The order of the low levels of BeH₄⁶⁺ (centred square, R = 0.8 bohr)

Two electrons move in the continuum around fixed nuclei: H(1), H(2), H(3) and H(4) go round a square, at a distance R from Be at its centre, where R = 0.8. In atomic units Ĥ = h₁ + h₂ + 1/r₁₂, with h = −∇²/2 − 4/r_Be − 1/r_H(1) − 1/r_H(2) − 1/r_H(3) − 1/r_H(4). Energies omit the nuclear repulsion, 4·4/0.8 + 4·1/1.131 + 2·1/1.6 ≈ 24.79. The point group is D4h, with Be at (0, 0, 0) and H(1) at (0.80, 0, 0) and the others placed by symmetry. Levels are numbered 1¹A₁g, 2¹A₁g, … in each sector. How much of their order can be proved?

Bounds are rounded outwards (lower ones down, upper ones up). Gaps come from the printed numbers.

The states of h below −2.5 are counted by the eigenvalues above 1 of its Birman–Schwinger kernel. Expanding that in 1425 Sturmians, with a bound on the rest, shows that eigenvalue number 15 is at most 0.919, so there are only 14: 4×a₁g + 2×eu + 2×a₂u + b₁g + b₂g + eg. Gaussian orbitals |i⟩ approximate those, and b₁g + 3×eu + b₂g + 3×a₁g + 2×a₂u + eg more allow for correlation. Bounds on their residuals prove h ≥ Σ eᵢ|i⟩⟨i| − 2.5(1 − P), where P projects on all 29. These are the main ones used below, with their radius about the centre of charge, their mean inverse distance from each kind of centre (which shows where they sit) and their e:

orbital | √⟨r²⟩ | ⟨1/r_Be⟩ | ⟨1/r_H(1)⟩ | e
1a₁g | 0.424 | 4.03 | 1.25 | −12.987
1eu | 0.932 | 1.37 | 1.20 | −6.344
2a₁g | 1.16 | 1.53 | 1.00 | −5.511
1a₂u | 0.983 | 1.33 | 0.94 | −5.509
1b₁g | 1.3 | 0.92 | 1.04 | −3.939
1b₂g | 1.5 | 0.81 | 0.79 | −3.451

Without repulsion a configuration has its bare energy, the sum of its e. A state with an electron outside P is only known to lie above −12.987 − 2.5 = −15.487, a ceiling on every bound from these orbitals. Bazley's projection restores part of the repulsion: by Cauchy–Schwarz, 1/r₁₂ is at least the operator that is (Q r₁₂ Q)⁻¹ on a set Q of configurations and 0 elsewhere, so that replacement lowers every level. Here Q holds all 841 products, and the true Ĥ in the same space gives upper bounds (41 s). Each gap is relative to the level's distance below the one-electron ion at −12.986.

level | leading configuration (uncertified) | its bare energy | lower | upper | gap
1¹A₁g | (1a₁g)² 98% | −12.987 − 12.987 = −25.974 | −23.752 | −23.581 | 1.6%
1³Eu | 1a₁g 1eu 99% | −12.987 − 6.344 = −19.331 | −18.216 | −18.197 | 0.36%
1¹Eu | 1a₁g 1eu 98% | −12.987 − 6.344 = −19.331 | −18.030 | −17.972 | 1.2%
1³A₁g | 1a₁g 2a₁g 99% | −12.987 − 5.511 = −18.498 | −17.541 | −17.527 | 0.31%
1³A₂u | 1a₁g 1a₂u 98% | −12.987 − 5.509 = −18.496 | −17.413 | −17.394 | 0.43%
2¹A₁g | 1a₁g 2a₁g 95% | −12.987 − 5.511 = −18.498 | −17.300 | −17.219 | 1.9%
1¹A₂u | 1a₁g 1a₂u 97% | −12.987 − 5.509 = −18.496 | −17.262 | −17.212 | 1.2%
1³B₁g | 1a₁g 1b₁g over 99% | −12.987 − 3.939 = −16.926 | −16.083 | −16.054 | 0.95%
1¹B₁g | 1a₁g 1b₁g 99% | −12.987 − 3.939 = −16.926 | −16.070 | −16.034 | 1.2%
1³B₂g | 1a₁g 1b₂g over 99% | −12.987 − 3.451 = −16.438 | −15.692 | −15.664 | 1.0%
1¹B₂g | 1a₁g 1b₂g 99% | −12.987 − 3.451 = −16.438 | −15.685 | −15.653 | 1.2%

The same calculation puts every other level at −15.542 or above, so exactly 5·1 + 1·2 + 4·3 + 1·6 = 25 states lie lower, counting each level's spin and spatial degeneracy. The proved order is 1¹A₁g < 1³Eu < 1¹Eu < 1³A₁g < 1³A₂u < {2¹A₁g, 1¹A₂u} < {1³B₁g, 1¹B₁g} < {1³B₂g, 1¹B₂g}, with overlapping enclosures in braces.

Separate Temple–Lehmann bounds with correlated Gaussians narrow 1¹A₁g to [−23.59060, −23.590487], 1³Eu to [−18.200166, −18.199865], 1¹Eu to [−17.978484, −17.978119] and 2¹A₁g to [−17.23247, −17.23167].

Where one configuration makes up at least half of both a triplet and a singlet of the same symmetry, the best of these enclosures test Hund's rule. The means are those of the pure configuration in each spin:

configuration | levels | ⟨r₁₂⟩ | ⟨1/r₁₂⟩ | singlet − triplet | lower level
1a₁g 1eu | 1³Eu, 1¹Eu | 1.00, 0.890 | 1.16, 1.45 | [0.221381, 0.222047] | triplet
1a₁g 2a₁g | 1³A₁g, 2¹A₁g | 1.16, 1.12 | 0.997, 1.35 | [0.29453, 0.30933] | triplet
1a₁g 1a₂u | 1³A₂u, 1¹A₂u | 1.03, 0.940 | 1.14, 1.39 | [0.132, 0.201] | triplet
1a₁g 1b₁g | 1³B₁g, 1¹B₁g | 1.30, 1.29 | 0.893, 0.928 | [−0.016, 0.049] | undecided
1a₁g 1b₂g | 1³B₂g, 1¹B₂g | 1.46, 1.46 | 0.794, 0.815 | [−0.021, 0.039] | undecided